A waveguide of width 3 with two bulges

x | 0 | 3 | 6 | 7 | 13 | 16 | 18 | 21 | 22 | 28 | 30
ceiling | 3 | 2 | 4 | 3 | 2 | 3 | 1 | 2 | 1 | 4 | 3
floor | 0 | 0 | 0 | 0 | 0 | 0 | 0 | 0 | 0 | 0 | 0

Two hard walls run straight between these heights, and level beyond them. Bound the eigenvalues λₙ of −∇² below the continuum.

Bounds are rounded outwards (lower ones down, upper ones up), and all levels with the potential V are rounded down. Gaps and percentages come from the printed numbers.

The continuum's edge is π²/9 = 1.096623. A cross-section of width w costs at least V = π²/w², so the lowest level of −f″ + Vf is a lower bound. Trial states f(x) times the local transverse ground state instead see W = V + (π²(a² + ab + b²)/3 + (a − b)²/4)/w², where a and b are the floor's and ceiling's slopes. So every level of −f″ + Wf is an upper bound (Born–Huang).

x | w | a, b | Ww²
0 to 3 | 3 to 2 | 0, −1/3 | 28π²/27 + 1/36 = 10.26
3 to 6 | 2 to 4 | 0, 2/3 | 31π²/27 + 1/9 = 11.44
6 to 7 | 4 to 3 | 0, −1 | 4π²/3 + 1/4 = 13.41
7 to 13 | 3 to 2 | 0, −1/6 | 109π²/108 + 1/144 = 9.968
13 to 16 | 2 to 3 | 0, 1/3 | 28π²/27 + 1/36 = 10.26
16 to 18 | 3 to 1 | 0, −1 | 4π²/3 + 1/4 = 13.41
18 to 21 | 1 to 2 | 0, 1/3 | 28π²/27 + 1/36 = 10.26
21 to 22 | 2 to 1 | 0, −1 | 4π²/3 + 1/4 = 13.41
22 to 28 | 1 to 4 | 0, 1/2 | 13π²/12 + 1/16 = 10.75
28 to 30 | 4 to 3 | 0, −1/2 | 13π²/12 + 1/16 = 10.75

At the energy edge − κ², the solution that decays on the left starts with f′/f = κ. By Sturm, a level lies lower exactly if f has a node or ends with f′/f < −κ. In unit steps, integrate with each step's least V at κ = 0.47, and with its largest W at κ = 0. The integration carries unrounded values.

to x | w there | least V | f′/f | largest W | f′/f
1 | 8/3 | 1.097 | 0.470 | 1.443 | 0.311
2 | 7/3 | 1.388 | 0.648 | 1.885 | 0.754
3 | 2 | 1.813 | 0.914 | 2.566 | 1.163
4 | 8/3 | 1.388 | 0.759 | 2.861 | 1.316
5 | 10/3 | 0.888 | 0.439 | 1.609 | 0.825
6 | 4 | 0.617 | 0.105 | 1.030 | 0.410
7 | 3 | 0.617 | −0.160 | 1.490 | 0.557
8 | 17/6 | 1.097 | 0.054 | 1.242 | 0.454
9 | 8/3 | 1.229 | 0.354 | 1.402 | 0.518
10 | 5/2 | 1.388 | 0.609 | 1.595 | 0.655
11 | 7/3 | 1.579 | 0.790 | 1.831 | 0.817
12 | 13/6 | 1.813 | 0.940 | 2.123 | 0.985
13 | 2 | 2.102 | 1.088 | 2.492 | 1.161
14 | 7/3 | 1.813 | 0.984 | 2.566 | 1.207
15 | 8/3 | 1.388 | 0.772 | 1.885 | 0.935
16 | 3 | 1.097 | 0.569 | 1.443 | 0.677
17 | 2 | 1.097 | 0.506 | 3.352 | 1.447
18 | 1 | 2.467 | 1.178 | 13.409 | 3.506
19 | 4/3 | 5.552 | 2.146 | 10.263 | 3.029
20 | 5/3 | 3.553 | 1.653 | 5.773 | 2.172
21 | 2 | 2.467 | 1.289 | 3.695 | 1.631
22 | 1 | 2.467 | 1.264 | 13.409 | 3.507
23 | 3/2 | 4.386 | 1.857 | 10.755 | 3.108
24 | 2 | 2.467 | 1.301 | 4.780 | 1.939
25 | 5/2 | 1.579 | 0.909 | 2.689 | 1.305
26 | 3 | 1.097 | 0.604 | 1.721 | 0.874
27 | 7/2 | 0.806 | 0.329 | 1.195 | 0.525
28 | 4 | 0.617 | 0.033 | 0.878 | 0.184
29 | 7/2 | 0.617 | −0.242 | 0.878 | −0.043
30 | 3 | 0.806 | −0.417 | 1.195 | 0.054

The first ends above −0.47 with no node, so no level is below 0.8757. The second fails to show binding. These and finer steps give these levels, where with V only the first is a bound:

step | levels with V | with W
1 | 0.8818, 0.9692 | unbound
1/4 | 0.9440, 1.0714 | 1.0499
1/32 | 0.9646 | 1.0286

Cutting off a lead 1.5 widths down with a Robin wall of coefficient κ leaves a tail that costs at least its threshold minus κ². So λₙ is at least the smaller of that and the cut region's n-th level, which finite elements bound by Lehmann–Goerisch. The same functions, with tails that decay at the rate κ, give upper bounds. Binding is the edge minus the upper bound.

n | κ | lower | upper | binding/edge | gap/binding
1 | 0.3009 | 1.00605 | 1.00606 | 8.26% | 0.011%

Neumann cuts at x = 0 and 30 leave level 2 at or above 1.192, so exactly one level lies below the edge. Of the binding energy of λ₁, in steps of 1/32, V gives 146%, and W gives 75%.